Three bosons in a triple well, in one dimension

Three bosons (ħ = m = 1) move in the continuum on the whole line, in the potential v(x) = −6.5 exp(−(x + 2.5)²) − 6 exp(−(x − 0.5)²) − 6.5 exp(−(x − 2.5)²). They have the Rydberg-dressed repulsion w(r) = 0.5/[1 + r⁶]. E is the lowest level, and E′ the second level.

Bounds, including those on v and orbital energies, are rounded outwards (lower ones down, upper ones up). Gaps come from the printed numbers.

Cutting the line at ±6 with Neumann conditions can only lower E, and v ≥ −0.001 outside. With one, two or three particles out there, their repulsion dropped and the rest bounded as below, the energy is at least −10.396 − 0.001 = −10.397, −5.346 − 2 × 0.001 = −5.348 or −3 × 0.001 = −0.003. So a lower bound for |x| < 6 holds on the whole line, up to −10.397.

Inside the cuts, orbitals 1 to 4 have energies of at least −5.346, −4.895, −4.684, −2.922. Dropping w gives E ≥ −3 × 5.346 = −16.038.

A preliminary trial state gives E ≤ −15.28. Bazley's inequality w ≥ P[P(w + c)⁻¹P]⁻¹P − c holds for any projection P and shift c > 0. If P keeps the orbital products with energy under the cutoff −15.28 + 3c, all others stay at or above −15.28, and a finite matrix gives the bound. Projected singly, the pairs in the orbitals (1,1,1), even or odd under exchange, would trade means for harmonic means:
pair | number | ⟨w⟩ | 1/⟨1/(w + 0.1)⟩ − 0.1
(1,1) even | 3 | 0.328 | 0.182
First order is about −16.038 + 3 × 0.328 ≈ −15.054. The cutoff −14.98 keeps four states and gives −15.474. The best trial state's main configurations in the first eight orbitals have these uncertified weights.
orbitals | energy | in that matrix's lowest state | in the best trial state
(1,1,2) | −2 × 5.346 − 4.895 = −15.587 | 0.0159 | 0.9564
(1,2,3) | −5.346 − 4.895 − 4.684 = −14.925 | left out | 0.0235
(2,3,3) | −4.895 − 2 × 4.684 = −14.263 | left out | 0.0110
(1,1,1) | −3 × 5.346 = −16.038 | 0.8393 | 0.0068
(1,2,4) | −5.346 − 4.895 − 2.922 = −13.163 | left out | 0.0010
(1,3,3) | −5.346 − 2 × 4.684 = −14.714 | left out | 0.0004
all others | – | 0.1448 | 0.0009

Rayleigh–Ritz with walls at ±6 gives upper bounds, and gaps are relative to w's effect, 0.749.
c | cutoff | Neumann states | lower | upper | gap | time
0.1 | −14.98 | 4 | −15.48 | −15.25 | 31% | 30 ms
0.7 | −13.18 | 11 | −15.301 | −15.284 | 2.3% | 30 ms
1.5 | −10.78 | 30 | −15.2915 | −15.2879 | 0.48% | 30 ms
3 | −6.28 | 139 | −15.28924 | −15.28884 | 0.053% | 40 ms
7 | 5.72 | 950 | −15.288969 | −15.288892 | 0.010% | 0.35 s
At the fixed cutoff −6.28, c = 0.15 gives −15.29199, c = 1.5 gives −15.28956, c = 3 gives −15.28924 and c = 3.3 gives only the omitted states' −6.28 − 3 × 3.3 = −16.18. Altogether −15.288969 ≤ E ≤ −15.288892.

The same method encloses the other states.
state | bound without w (inside the cuts) | main orbitals and weight | lower | upper | minus E
second level | −15.587 | (1,1,1), 87% | −15.18150 | −15.18129 | [0.107392, 0.107679]
third level | −15.376 | (1,2,2), 99% | −14.695613 | −14.695516 | [0.593279, 0.593453]

Other repulsions give:
w | E | E′ − E
0.05/[1 + r⁶] | [−15.93855, −15.93853] | [0.38665, 0.38668]
0.125/[1 + r⁶] | [−15.79828, −15.79823] | [0.29418, 0.29426]
0.25/[1 + r⁶] | [−15.57826, −15.57810] | [0.15059, 0.15081]
0.75/[1 + r⁶] | [−15.16770, −15.16729] | [0.33569, 0.33730]